Ten electrons with spin and two valleys in a two-dimensional parabolic dot

N = 10 electrons with spin and two valleys have H = Σ½(pᵢ² + rᵢ²) + ΣV(rᵢⱼ) on ℝ², in oscillator units, with V = 0.5/r for each of 45 pair distances r. E is the ground-state energy.

Bounds are rounded outwards (lower ones down, upper ones up), and the constants in the tangent and Onsager bounds in the safe direction. Gaps come from the printed numbers.

Filling shells gives 4 × 1 + 6 × 2 = 16 for V = 0, of which 15 is internal. Keeping fractions x of the internal kinetic energy and y of the trap leaves 15√(xy).

Tangent: convexity in r² gives 1/r ≥ 3/(2 × 2.15) − r²/(2 × 2.15³). Over 45 pairs that uses 10 × 0.5/2.15³ ≤ 0.50311 of the trap, so E ≥ 1 + 15√0.49689 + 33.75/2.15, at least 27.27.

Pairs: give them 0.7 of the kinetic energy and 0.87 of the trap, as 1.4p²/10 + 0.87r²/20 + 0.5/r each. Its levels are certified to be at least 0.5504 if even and 0.5979 if odd, and the Young diagram [4²,2] allows the most even pairs, (45 + 5)/2 = 25. So E ≥ 1 + 15√(0.3 × 0.13) + 25 × 0.5504 + 20 × 0.5979 ≥ 29.68. Giving them everything, as Hall and Post do, yields 29.74, which is better.

Onsager: centre a countercharge 10 on the centre of mass, ρ = 0, with surface density ∝ √(2.9² − ρ²). In the plane its potential is at least 7.5π(1 − ρ²/16.82)/2.9, and its self-energy is 30π/2.9. Spreading each electron on a sphere of radius 2.9/√30 costs at most √30/2.9. As field energy is positive, ΣV + 0.48305 × ½Σρᵢ² ≥ 0.5 × (48.748 − 18.887) up to rounding, so E ≥ 1 + 15√0.51695 + 14.930, at least 26.71.

From above, average the C(8, 6) determinants of least quanta at internal frequency Ω. By relative quanta q, with 1/r in units of √(πΩ/2):
q | pairs | ⟨1/r⟩ | product
0 | 555/28 | 1 | 19.821
1 | 285/14 | 1/2 | 10.179
2 | 135/28 | 1/2 | 2.411
The sum is 32.411, so the energy is 1 + 7.5(Ω + 1/Ω) + 20.311√Ω, and Ω = 0.6 gives E ≤ 33.74.

Relative to the shift 33.74 − 16, the gaps are 36% for the tangent, 23% for pairs and 40% for Onsager, so 29.74 ≤ E ≤ 33.74.

For other N:
N | free | tangent point | tangent bound | radius | Onsager | Ω | upper
5 | 6 | 1.8 | 8.94 | 2.6 | 8.14 | 0.65 | 10.90
9 | 14 | 2.1 | 23.17 | 2.85 | 22.45 | 0.62 | 28.52
11 | 18 | 2.2 | 31.57 | 2.95 | 31.24 | 0.59 | 39.26
20 | 44 | 2.6 | 84.03 | 3.4 | 88.59 | 0.55 | 105.83